Weighted clusters for the spin-1 XY model with single-ion anisotropy on the stacked J₁–J₂ honeycomb lattice, J = (−1, 0.3, 1), Δ = 0, D = −1

Spins 1 sit on the infinite stacked J₁–J₂ honeycomb lattice (identical layers directly above each other). Its 3D cell has two sites (A1, A2), and A2(−1,0,0) is A2 shifted by (−1,0,0) cells. Each cell's eleven bonds form three symmetry classes:
class 1, J₁ = −1: A1–A2, A1–A2(−1,0,0), A1–A2(0,−1,0) (in a layer, making sheets)
class 2, J₂ = 0.3: A1–A1(1,0,0), A1–A1(0,1,0), A1–A1(1,−1,0), A2–A2(1,0,0), A2–A2(0,1,0), A2–A2(1,−1,0) (in a layer, making sheets)
class 3, J₃ = 1: A1–A1(0,0,1), A2–A2(0,0,1) (between layers, making chains)
H = Σ J (SˣᵢSˣⱼ + SʸᵢSʸⱼ + Δ SᶻᵢSᶻⱼ) + D Σ (Sᶻᵢ)² counts each bond once, with Δ = 0, D = −1 and ħ = 1. Bound the ground-state energy per site, e.

Bounds are rounded outwards (lower ones down, upper ones up), and the levels in the term-by-term sum down. Unless stated otherwise, gaps and percentages come from the printed numbers.

Let t₁, t₂, t₃ be the means of ⟨SˣSˣ + SʸSʸ⟩ over each class, z₁, z₂, z₃ those of ⟨SᶻSᶻ⟩ over each class and q that of ⟨(Sᶻ)²⟩ over the sites. Then e = −1.5 t₁ + 0.9 t₂ + t₃ − q. One bond splits by its total Sᶻ, with levels ±√2, 0, 1, −1, 0 in class 1; ±√0.18, 0, −0.3, 0.3, 0 in class 2; ±√2, 0, −1, 1, 0 in class 3. (Sᶻ)² is 0 or 1. Term by term, e ≥ −(5/2) × 1.4143 − 3 × 0.4243 − 1 > −5.8087.

Any state bounds e from above. These repeat a unit along the given cell vectors, perhaps with commuting or disjoint gates on top, so that interval arithmetic can evaluate them on the infinite lattice.
optimized unit | repeated by | e ≤
22 unentangled spins | (2,−1,−1) (1,0,2) (0,2,−1) | −2.3591
one 10-site, one 9-site and one 3-site cluster | (2,−1,−1) (1,0,2) (0,2,−1) | −2.3900
two 8-site clusters joined by five 3-site gates | (1,0,2) (1,0,−2) (1,−2,1) | −2.4115

For Anderson's cluster bound, spread one cell's total couplings, −3 for t₁, 1.8 for t₂, 2 for t₃, 0 for z₁, 0 for z₂, 0 for z₃ and −2 for q, over the matching terms in a cluster, to make an operator W. Averaged over its symmetry copies, ⟨W⟩ = 2e in the ground state, so e ≥ λ/2 for its lowest eigenvalue λ. The weights can be tuned, and other terms added with weights that cancel over equivalent places, since neither changes that average. These are five of 17 clusters tried with tuned weights, each the best trade-off of bound and simplicity in its size range, except IV, picked as a weaker contrast:
I, a class-3 bond with three of its 20 neighbours: A1, A1(0,0,1), A2, A2(−1,0,0), A2(0,−1,0)
II, A1 with five of its eleven neighbours: A1, A1(0,0,1), A1(0,0,−1), A2, A2(−1,0,0), A2(0,−1,0)
III, a square with three of its 28 neighbours: A1, A2, A2(0,0,1), A1(0,0,1), A1(0,0,−1), A1(1,0,0), A1(0,1,0)
IV, a triangle with four of its 20 neighbours: A1, A2, A1(1,0,0), A2(0,−1,0), A2(1,−1,0), A2(0,0,1), A2(0,0,−1)
V, A1 with five of its eleven neighbours and two further sites: A1, A1(0,0,1), A1(0,0,−1), A1(0,0,2), A1(0,0,−2), A2, A2(−1,0,0), A2(0,−1,0)

The table has certified lower bounds on e, with the number of free weights in brackets. The gap is from a row's best bound to the best trial state's energy, relative to 1.7448, that state's depth below the infinite-temperature energy −2/3.
cluster | sites | bonds by class | equal weights | tuned weights | added pair terms | added three-site terms | gap | seconds
I | 5 | 3+3+1 | −2.8050 | −2.7818 (2) | none free | none free | 21% | 0.6
II | 6 | 3+3+2 | −2.6823 | −2.6735 (2) | none free | none free | 15% | 1
III | 7 | 4+3+3 | −2.9406 | −2.6594 (15) | −2.6548 (32) | −2.6412 (122) | 13% | 14
IV | 7 | 4+4+2 | −3.2005 | −2.9010 (9) | −2.9006 (12) | −2.8981 (35) | 28% | 4
V | 8 | 3+3+4 | −2.6957 | −2.6369 (5) | −2.6259 (9) | not run | 12% | 4
On V, tuned weights close 21% of the gap from −2.6957 and added pair terms 3.9%. The 6 sites of II beat the 7 of IV by 0.2246.

Number the sites of V from 1 to 8. Each row's terms share its weight evenly.
for | terms | equal weight | mean in a ground state of that W | tuned weight
t₁ | 1–6, 1–7, 1–8 | −3 | 0.414 | −3
t₂ | 6–7, 6–8, 7–8 | 1.8 | −0.474 | 1.8
t₃ | 1–2, 1–3 | 1 | −0.918 | 1.6
t₃ | 2–4, 3–5 | 1 | −1.250 | 0.4
z₁ | 1–6, 1–7, 1–8 | 0 | −0.105 | 0
z₂ | 6–7, 6–8, 7–8 | 0 | −0.187 | 0
z₃ | 1–2, 1–3 | 0 | −0.096 | 0.1
z₃ | 2–4, 3–5 | 0 | −0.414 | −0.1
q | 1 | −0.25 | 0.535 | −0.4
q | 2, 3 | −0.5 | 0.579 | −0.6
q | 4, 5 | −0.5 | 0.586 | −0.2
q | 6, 7, 8 | −0.75 | 0.548 | −0.8
Equal weights let t₃ be −1.250 on 2–4 but −0.918 on the equivalent 1–2. Tuning gives these two terms the weights 0.20 and 0.80, and both means become −1.086 in a mixture of the tuned W's lowest states. For total Sᶻ = 0, 1, 2, 3, 4, W's lowest levels are −5.2743, −5.2576, −5.2016, −5.1211, −4.9632, and no other sector goes below the least of them. With these rounded weights, interval Cholesky factorization proves W ≥ −5.2744, so e ≥ −2.6372. The table's −2.6369 comes from a separate certificate, with the weights tuned to seven decimals.

That optimum still tells apart operators that the lattice makes equivalent. Added terms equalize the sets (a) and (b) in turn, each the best of up to four tried, using two of the four further free weights.
set | added terms | mean just before its turn | weight
(a) | SˣSˣ + SʸSʸ on 1–4, 1–5 | 0.939 | −0.5
(a) | SˣSˣ + SʸSʸ on 2–3 | 1.039 | 0.5
(b) | Sᶻ₁Sᶻ₄, Sᶻ₁Sᶻ₅ | −0.026 | −0.2
(b) | Sᶻ₂Sᶻ₃ | 0.001 | 0.2
The twelve earlier weights are now −3, 1.8, 2.1, −0.1, 0, 0, −0.1, 0.1, −0.7, −0.4, −0.1, −0.8. With this rounding, W ≥ −5.2540, so e ≥ −2.6270, a gain of 0.0102. With unrounded weights, the two steps bring 81% and 19% of the gain. The table's −2.6259 comes from a separate certificate, with all nine free weights tuned to seven decimals.

The best lower bound is the table's entry for V with added pair terms, whose certificate isn't printed. So −2.6259 ≤ e ≤ −2.4115, which is 0.0524 to 0.2668 below the unentangled state's −2.3591.
uncertified mean | optimum of cluster V | best trial state | difference × coefficient in e
t₁ | 0.3727 | 0.7448 | −0.5582
t₂ | −0.4749 | 0.3122 | 0.7084
t₃ | −1.0947 | −1.0118 | 0.0829
z₁ | −0.0510 | −0.0551 | 0.0000
z₂ | −0.1857 | 0.0032 | 0.0000
z₃ | −0.1698 | −0.0751 | 0.0000
q | 0.5446 | 0.5636 | −0.0190
The last column adds up to 0.2141, which differs from cluster V's gap of 0.2144 owing to rounding.

Retuning cluster III, without added terms, at other values of D gives these bounds, beside some of its uncertified means:
D | e ≥ | q
−1.75 | −3.0865 | 0.60
−1.5 | −2.9390 | 0.58
−1.25 | −2.7967 | 0.56
−0.75 | −2.5270 | 0.52
−0.5 | −2.3994 | 0.50
0 | −2.1592 | 0.46
Used as a trial state at another D, the original ground state has energy e + (q)(D + 1), which can't be below that row's bound. Since e ≤ −2.4115, D = 0 gives q ≥ (−2.1592 + 2.4115)/1 ≥ 0.252 and D = −1.75 gives q ≤ (−3.0865 + 2.4115)/(−0.75) ≤ 0.900.